Stark shift of BrSeI at 8 kV/cm

Treat BrSeI as a rigid rotor with principal axes a, b and c, ignoring nuclear spin. Its calculated dipole (B3LYP/def2-TZVPPD) is 0.55 D along the a axis and 0.4 D along the b axis. With no angular momentum about the field, a state is a function of the field's direction n = (x, y, z) in the frame (a, b, c). In GHz, with its rounded rotational constants, a coupling of 0.5034 per D·kV/cm and L = −i n×∇ on the unit sphere,

H = 4.05 L_x² + 0.679 L_y² + 0.581 L_z² − 2.22x − 1.61y.

Bound its lowest eigenvalue E, and how well 8 kV/cm orients the dipole. All claims are about this model, not about experiment.

Bounds, including derived ones and any figure marked "at least", are rounded outwards (lower ones down, upper ones up), and the field term's minimum is rounded down. Gaps and percentages come from the printed bounds.

The field term alone gives E ≥ −2.74236. To use the kinetic energy, take Barta's bound E ≥ min Hψ/ψ with ψ = exp(k·n). The linear part of this local energy is (1.26k_x − 2.22)x + (4.631k_y − 1.61)y, when k_z = 0, and the rest is −4.05(n×k)_x² − 0.679(n×k)_y² − 0.581(n×k)_z². Cancelling the linear part, with k ≈ (1.76, 0.348, 0), proves E ≥ −2.60. The better choice k = (0.9, 0.27, 0) has

Hψ/ψ ≈ −1.086x − 0.3596y − 0.0424x² + 0.2824xy − 0.4706y² − 0.8452z².

Add 0.846(x² + y² + z² − 1), which is zero, and complete the squares:

0.8036(x + 0.1757y − 0.6757)² + 0.3506(y − 0.2408)² + 0.000765z² − 1.2332.

Done in exact fractions, this gives E ≥ −1.234.

From above, k = (1.2, 0.3, 0) has |⟨n⟩| = coth 2|k| − 1/(2|k|) = 0.6100745, with |k| = 1.236932, and energy (0.6100745/1.236932)(0.63·1.2² + 2.3155·0.3² − 2.22·1.2 − 1.61·0.3). Hence E ≤ −1.0019.

For a convergent ladder, keep the spherical harmonics up to J, and within the rest replace the field term by its minimum, about −2.74236. That lowers H and leaves only shell J + 1 coupled; higher shells lie above 0.581(J + 2)(J + 3) − 2.74236. At J = 0 the coupled levels solve E = −2.22²/[3(−1.482 − E)] − 1.61²/[3(1.889 − E)], the rest of shell 1 lies at 1.987, and the bound is the least of all these.

J | lower | Ritz (upper) | gap/|E| | time
0 | −2.3 | 0 | 228% | 4 ms
1 | −1.12 | −0.91 | 21% | 6 ms
2 | −1.0121 | −1.0075 | 0.46% | 5 ms
3 | −1.010799 | −1.010756 | 0.0043% | 6 ms
4 | −1.0107919 | −1.0107916 | 3.0×10⁻⁵% | 7 ms
5 | −1.0107919 | −1.0107918 | 9.9×10⁻⁶% | 8 ms

So the exponentials miss E by 22% from below and 0.88% from above, and the ladder passes them at J = 1 and J = 2. Second-order perturbation theory, −(2.22²/1.26 + 1.61²/4.631)/3 = −1.490, is too low by at least 0.47. Harmonic libration about the field, with quanta 1.785 and 3.178, gives half their sum less 2.74236, or −0.261, too high by at least 0.74. Taken alone, the dipole along a gives [−0.88582, −0.88581] and the dipole along b gives [−0.18236, −0.18235]; their sum is too low by at least 0.057.

E is concave in the field, and its slope against the relative field is −√(2.22² + 1.61²)⟨cos⟩, for the angle between dipole and field. At 7.92 and 8.08 kV/cm it is at least −0.995192 and −1.026447, against at most −1.010791 midway. So (−0.995192 + 1.010791)/0.01 ≤ √(2.22² + 1.61²)⟨cos⟩ ≤ (−1.010791 + 1.026447)/0.01, and for BrSeI ⟨cos⟩ lies in [0.5688, 0.5709]. The last Ritz state has ⟨n⟩ = (0.592, 0.155, 0), uncertified, for a dipole along (0.81, 0.587, 0). The next eigenvalue of this H, 1.26 above E without a field, lies in [1.433047, 1.433048] by the last row's matrices, which is 2.44383 to 2.44384 above it.

Gaps and ratios use the printed bounds unless stated. Intermediate decimals and uncertified values are each rounded from full precision. The comparisons with E use the table's best bounds, which are tighter than the worked exponentials'.